Bounds on the spread of a π₄ hole in 2-nitroaniline

2-Nitroaniline, C₆H₆N₂O₂, has the SMILES Nc1ccccc1[N+](=O)[O-], whose order numbers its heavy atoms. It is held planar, with these (y, z) in Å: N1 (2.11, −0.62), C2 (0.89, −0.03), C3 (0.80, 1.39), C4 (−0.42, 2.03), C5 (−1.63, 1.31), C6 (−1.57, −0.07), C7 (−0.34, −0.75), N8 (−0.38, −2.20), O9 (−1.48, −2.76), O10 (0.69, −2.83), H on N1 (2.17, −1.63), H on N1 (2.95, −0.05). The other hydrogens lie on the outer bisectors, with C–H = 1.09 Å. Ĥ is the Coulomb Hamiltonian of 8 of its 12 valence π electrons (64 electrons in all are frozen) in 8 orbitals: π₃² π₄² π₅² π₆² of Hartree–Fock (RHF) in 6-31G, and the 4 virtual π combinations closest to the STO-3G space. Its rounded integrals define a finite-basis problem, not the continuum one. Energies are in eV, with totals counted from E(RHF) = −488.988 Eh. The Fock levels are π₃ −12.90 (36% on N1), π₄ −12.00 (48% on O10), π₅ −10.34 (30% on C7), π₆ −8.60 (27% on C5), π₇ 2.47 (32% on N8), π₈ 5.90 (30% on C6), π₉ 6.17 (27% on C4) and π₁₀ 11.66. Percentages are uncertified weights of orbitals on atoms and, below, of vectors in excitations i → a of the RHF determinant (only the largest are listed).

ψ is the lowest of 1764 ¹A′ states (in Cs). An electron is suddenly removed from π₄. Bound the probability F(t) that the ion is left less than t above ψ, from k Lanczos steps on the normalized hole state. Their diagonal and off-diagonal elements a_k and b_k are fixed by its first 2k energy moments (ψ comes from an untimed, verified diagonalization). Bounds are rounded outwards. Widths are taken from the printed bounds; other table entries, intermediate steps and diagnostics use unrounded values.

The π₄ spin orbital has occupation 0.9558, and its hole spreads over 2352 ²A″ states with mean a₁ = 13.057, against Koopmans' 12.00. The variance, b₁² = 2.873², is 40% π₄ π₅ → π₇, 21% π₄ π₆ → π₇ and 4.8% π₃ π₅ → π₇. By Cantelli, F(9) ≤ 2.873²/(2.873² + 4.057²) < 0.335 and F(21) ≥ 7.943²/(2.873² + 7.943²) ≈ 0.884.

With a₂ = 16.266 and b₂ = 5.274, the orthonormal polynomials at t = 15 are p₁ = 1.943/2.873 = 0.6763 and p₂ = (−1.266×0.6763 − 2.873)/5.274 = −0.7071. So a line at 15 can hold at most 1/(1 + 0.6763² + 0.7071²) < 0.512. It does so when the Lanczos matrix is extended to 3×3 with the diagonal element 15 − 5.274×0.6763/(−0.7071) ≈ 20.0, which gives the rounded weights 0.4647 at 10.3, 0.5110 at 15 and 0.0243 at 24. By the Chebyshev–Markov–Stieltjes inequalities, its weight below t, without and with that line, encloses the true one: F(15) is in [0.464, 0.976]. No gap is needed.

The chain goes on with (a, b) = (26.6, 7.1), (34.1, 12.5), …, and 32 steps take 220 ms. The table bounds F(t), and its last row the most that any cell of a fine partition of the energy axis can hold:
t | k = 1 | k = 2 | k = 4 | k = 8 | k = 16 | k = 32
9 | [0, 0.335] | [0, 0.202] | [0, 0.037] | [0, 0.006] | [0, 0.001] | [0, 0.001]
11 | [0, 0.662] | [0, 0.649] | [0.026, 0.609] | [0.191, 0.561] | [0.350, 0.506] | [0.444, 0.467]
12 | [0, 0.881] | [0.008, 0.845] | [0.344, 0.646] | [0.438, 0.600] | [0.451, 0.581] | [0.459, 0.547]
13 | [0, 1] | [0.133, 0.913] | [0.459, 0.687] | [0.489, 0.650] | [0.527, 0.627] | [0.582, 0.610]
14 | [0.096, 1] | [0.315, 0.950] | [0.504, 0.763] | [0.522, 0.718] | [0.583, 0.642] | [0.602, 0.617]
15 | [0.313, 1] | [0.464, 0.976] | [0.532, 0.900] | [0.555, 0.835] | [0.600, 0.692] | [0.606, 0.669]
17 | [0.652, 1] | [0.666, 1] | [0.755, 0.995] | [0.805, 0.992] | [0.912, 0.988] | [0.969, 0.985]
21 | [0.884, 1] | [0.919, 1] | [0.966, 0.999] | [0.980, 0.995] | [0.983, 0.994] | [0.985, 0.991]
any one line | ≤ 1 | ≤ 0.85 | ≤ 0.60 | ≤ 0.54 | ≤ 0.48 | ≤ 0.46

Diagonalization (uncertified) finds the main lines 0.46 at 10.54 (47% π₄ hole), 0.052 at 11.79 (66% π₃ hole), 0.097 at 12.48 (35% π₄ π₆ → π₇) and 0.28 at 16.17 (26% π₄ π₅ → π₇). The widest interval left, at t = 12, is 0.21 eV from the line at 11.79. At k = 16, the moments prove that no state of the ion holds half of the π₄ hole, so the orbital picture fails for it.

For each hole, the same bounds on F at a window's two ends bound the weight in it:
hole | occupation | a₁ | b₁ | k | heaviest Ritz line | window | weight in it
π₃ | 0.987 | 13.02 | 2.75 | 32 | 0.753 at 11.80 | 10 to 14 | [0.782, 0.797]
π₄ | 0.956 | 13.06 | 2.87 | 32 | 0.455 at 10.54 | 9 to 13 | [0.582, 0.610]
π₅ | 0.970 | 10.76 | 2.80 | 32 | 0.915 at 10.01 | 8 to 12 | [0.925, 0.927]
π₆ | 0.973 | 8.95 | 2.88 | 32 | 0.936 at 8.27 | 6 to 10 | [0.935, 0.938]